Is there a gap in a dipole-conserving chain of thin-torus type?

Each site of an infinite chain has the states |0⟩, |1⟩, and H = Σhᵢ, where hᵢ acts on 4 consecutive sites as P₁ + (1/4)P₂, with orthogonal projectors on
P₁: |0110⟩ − |1001⟩
P₂: the span of |0101⟩, |0111⟩, |1010⟩, |1011⟩, |1101⟩, |1110⟩, |1111⟩
Bound Δ, the infimum of the positive spectrum over all finite defects and domain walls between zero-energy states.

All bounds are rounded outwards (lower ones down, upper ones up). The percentage width comes from the printed bounds, as does the percentage after “at least”, which is rounded down.

The moves conserve the count N(1). Up to period 3, the repeating pattern on which no term acts is 0.

Upper bounds. H maps a finite defect in such patterns only to other shapes and positions of it, and any positive level among these is at least Δ. A search of hundreds of defects for low levels gave these examples:
- …000 11 000… and …000 1001 000… form a closed class, which stays in place. On it 2H = [[1,−1], [−1,1]]. Here there is 1 zero mode, and the next level is 1.
- …000 1011 000…, …000 11001 000… and …000 100101 000… form a closed class, which stays in place. On it 2H = [[2,−1,0], [−1,2,−1], [0,−1,2]]. Here the lowest level is (2 − √2)/2 ≤ 0.2929.
- …000 1100011 000…, …000 10010011 000…, …000 11001001 000…, …000 10001101 000…, …000 10110001 000… and …000 100101001 000… form a closed class, which stays in place. On it 2H = [[2,−1,−1,0,0,0], [−1,3,0,−1,0,−1], [−1,0,3,0,−1,−1], [0,−1,0,2,0,0], [0,0,−1,0,2,0], [0,−1,−1,0,0,3]]. Here the lowest level is (3 − √5)/4 ≤ 0.1910.

On 5 sites, h₁+h₂ splits the strings on which it acts into connected classes:
00101 (and 3 more with this spectrum): 1/4
00110 01001 (and 1 more with this spectrum): [[1,−1], [−1,1]]/2, eigenvalues 0, 1
01010 (and 10 more with this spectrum): 1/2
01101 10011 (and 1 more with this spectrum): [[3,−2], [−2,2]]/4, characteristic polynomial 8x² − 10x + 1, eigenvalues (5 − √17)/8, (5 + √17)/8

On 7 sites, h₁+h₂+h₃+h₄ has these lowest classes:
0000101 (and 7 more with this spectrum): 1/4
0001101 0010011 (and 1 more with this spectrum): [[3,−2], [−2,2]]/4, characteristic polynomial 8x² − 10x + 1, eigenvalues (5 − √17)/8, (5 + √17)/8
0010110 0011001 0100101 (and 1 more with this spectrum): [[4,−2,0], [−2,4,−2], [0,−2,3]]/4, characteristic polynomial 16x³ − 44x² + 32x − 5, eigenvalues 0.215, 0.879, 1.66
0011010 0100110 0101001 (and 1 more with this spectrum): [[2,−1,0], [−1,2,−1], [0,−1,2]]/2, characteristic polynomial (x − 1)(2x² − 4x + 1), eigenvalues (2 − √2)/2, 1, (2 + √2)/2
0011011 0100111 (and 1 more with this spectrum): [[4,−2], [−2,3]]/4, characteristic polynomial 4x² − 7x + 2, eigenvalues (7 − √17)/8, (7 + √17)/8
0101101 0110011 1001011 (and 1 more with this spectrum): [[5,−2,0], [−2,4,−2], [0,−2,4]]/4, characteristic polynomial 16x³ − 52x² + 48x − 11, eigenvalues 0.343, 1.12, 1.79
0110101 1001101 1010011 (and 1 more with this spectrum): [[5,−2,0], [−2,5,−2], [0,−2,3]]/4, characteristic polynomial 64x³ − 208x² + 188x − 43, eigenvalues 0.349, 1.03, 1.87

Lower bounds. Let εₘ be the least nonzero level of m consecutive terms with open ends. Terms more than 3 apart commute, so their products are ≥ 0, and ‖h‖ ≤ 1. Squaring the block and adding its translates, as Knabe did, then gives Δ ≥ (mεₘ − 3²)/(m − 3), which no length below makes positive. More flexibly, a semidefinite program makes Σᵢⱼhᵢhⱼ/(m − |i − j|) − γΣhᵢ/m + Y⊗1 − 1⊗Y ≥ 0 on the block, where Y acts on the excited states of m − 1 terms, within each class of strings that they connect. Over all translates Y cancels and only distant products are missing, so H² ≥ γH and Δ ≥ γ.
m | largest matrix | εₘ ≥ | in the class of | unknowns in Y | γ | seconds
4 | 3 | 0.1096 | 0001101 | 58 | none | 0.07
5 | 6 | 0.0633 | 01100011 | 138 | none | 0.1
6 | 6 | 0.0633 | 001100011 | 327 | none | 0.2
7 | 10 | 0.0633 | 0001100011 | 760 | 0.161 | 4
8 | 10 | 0.0633 | 00001100011 | 1756 | 0.1835 | 9
9 | 20 | 0.0633 | 000001100011 | 4051 | 0.1835 | 34

What mattered at m = 8. Each version of that inequality is limited by a worst block state (uncertified), whose products at distance 0, 1, … add up to about the best γ, in units of its energy. With Y = 0 it has 24, 17, ≈0, 9, 9, ≈0, 17, 24% of its energy on successive terms (averaged over degenerate states), whereas Y forces equal shares.
version | % of its energy in the leading parts of h | products by distance | γ
Y = 0 | P₁: 51, P₂: 49 | 0.634, −0.325, ≈0, −0.391, ≈0, ≈0, ≈0, ≈0 | none
no products beyond distance 3 | P₁: 100 | 1.000, ≈0, ≈0, −1.000 | none
full | P₂: 67, P₁: 33 | 0.498, 0.048, −0.118, −0.246, ≈0, 0.0002, 0.002, ≈0 | 0.1835

So 0.1835 ≤ Δ ≤ 0.1910, a width of 3.9% of the upper bound. The level ε₉ ≤ 0.0634, with 37, 10, ≈0, ≈0, 6, ≈0, ≈0, 10, 37% of its energy on successive terms (averaged over its degenerate states), lies at least 65% below Δ: the ends put it inside the bulk gap.